A moment hierarchy for spins 1/2 on a truncated cube

All 24 sites have spin s = 1/2. H = Σ J Sᵢ·Sⱼ over 36 bonds:
J = 1 on the path 1–2–…–24, 1–3, 1–17, 2–11, 4–6, 5–20, 7–9, 8–24, 10–12, 13–15, 14–23, 16–18, 19–21, 22–24
It has 1.7×10⁷ states and 48 site symmetries. Enclose its ground-state energy E₀.

Bounds are rounded outwards (lower ones down, upper ones up). Gaps and percentages come from the printed bounds.

Luttinger–Tisza. The matrix J has det(x − J) = x⁵(x + 2)⁵(x + 1)³(x − 1)(x − 2)³(x − 3)(x² − x − 4)³. Its lowest eigenvalue is −2 (5-fold), so J + μ ⪰ 0 for μ = 2. Then H + ½Σ μSᵢ² is a sum of squares, and E₀ ≥ −½Σ μ s(s+1) = −½(24×2×0.75) ≥ −18.000. With s² instead, unentangled states have ⟨H⟩ ≥ −6.000.

Or split H into solvable pieces and their symmetry images, and add up the minima. S(A) sums the spins on the sites A:
  0.5 S₁·S(2,3,17) ≥ −0.5×(1/2)×(3/2 + 1) = −0.625 [24 images]
Pairs in several pieces get their full J: 2×0.5 = 1 on 1–2, 1–17 (and pairs equivalent by symmetry). So E₀ ≥ −24×0.625 = −15. Luttinger–Tisza's optimum would make 0.5 S₁·S(2,3,17) ≈ −0.75, below its minimum.

Singlets on 1–17, 2–11, 3–4, 5–20, 6–7, 8–24, 9–10, 12–13, 14–23, 15–16, 18–19, 21–22 give E₀ ≤ −12×0.75 = −9.

Matrix-product states of spin 0 keeping 10, 30, 100 and 300 multiplets (6 s) certify E₀ ≤ −10.976, −11.200, −11.208 and −11.208. From below, minimize ⟨H⟩ over moments that obey ⟨O†O⟩ ≥ 0 for O in a growing span of operators, and two commutator conditions that any ground state meets. Quadratics are Sᵢ·Sⱼ, Sᵢ×Sⱼ and the symmetric traceless tensors SᵢᵃSⱼᵇ. Gaps are relative to the best trial energy, −11.208:
  the identity and the 24 spins, which is Luttinger–Tisza with the best μ (11 moments, <0.1 s): E₀ ≥ −18.000, gap 61%
  + quadratics on the 36 bonds (69 moments, 0.1 s): E₀ ≥ −11.717, gap 4.5%
  + quadratics on 84 pairs within distance 2 (230 moments, 0.4 s): E₀ ≥ −11.633, gap 3.8%
  + quadratics on all 276 pairs (755 moments, 6 s): E₀ ≥ −11.390, gap 1.6%
  + ⟨[H, Sᵢ·Sⱼ×Sₖ]⟩ = 0 (755 moments, 5 s): E₀ ≥ −11.386, gap 1.6%
  + ⟨[O†, [H, O]]⟩ ≥ 0 (755 moments, 14 s): E₀ ≥ −11.350, gap 1.3%
  + Sᵢ(Sⱼ·Sₖ) and Sᵢ·Sⱼ×Sₖ on connected sites (1185 moments, 18 s): E₀ ≥ −11.240, gap 0.29%
So −0.4684 ≤ E₀/24 ≤ −0.4670. Entanglement gains at least −6 + 11.208 = 5.208, and the enclosure's width, 0.032, is 0.61% of that.

The quadratics gain 6.61 in reaching −11.390. That bound falls to −11.503 (2% of the gain lost) without Sᵢ·Sⱼ, falls to −11.477 (1% of the gain lost) without Sᵢ×Sⱼ and falls to −11.452 (under 1% of the gain lost) without the tensors.

Uncertified mean ⟨Sᵢ·Sⱼ⟩ in the last relaxation (trial state in brackets), for 228 of the 276 pairs:
  distance 1: −0.177 (−0.173) on 24 pairs like 1–2, −0.583 (−0.588) on 12 pairs like 1–17
  distance 2: 0.106 (0.107) on 48 pairs like 1–4
  distance 3: −0.064 (−0.062) on 24 pairs like 1–5, −0.012 (−0.014) on 24 pairs like 1–6, −0.113 (−0.116) on 24 pairs like 1–15
  distance 4: 0.014 (0.016) on 48 pairs like 1–7
  distance 5: −0.018 (−0.022) on 12 pairs like 1–8
  distance 6: 0.018 (0.021) on 12 pairs like 1–24
The pieces' gap of 34% arises as the trial state's unrounded correlations give 0.5 S₁·S(2,3,17) ≈ −0.47 against −0.625.

With ⟨H⟩ at most the trial energy, quadratics and commutators certify that in any ground state ⟨Sᵢ·Sⱼ⟩, averaged over the 24 pairs like 1–2, is in [−0.211, −0.16], out of [−0.75, 0.25]. Likewise S(S+1) ≤ 1.8, so the total spin is 0.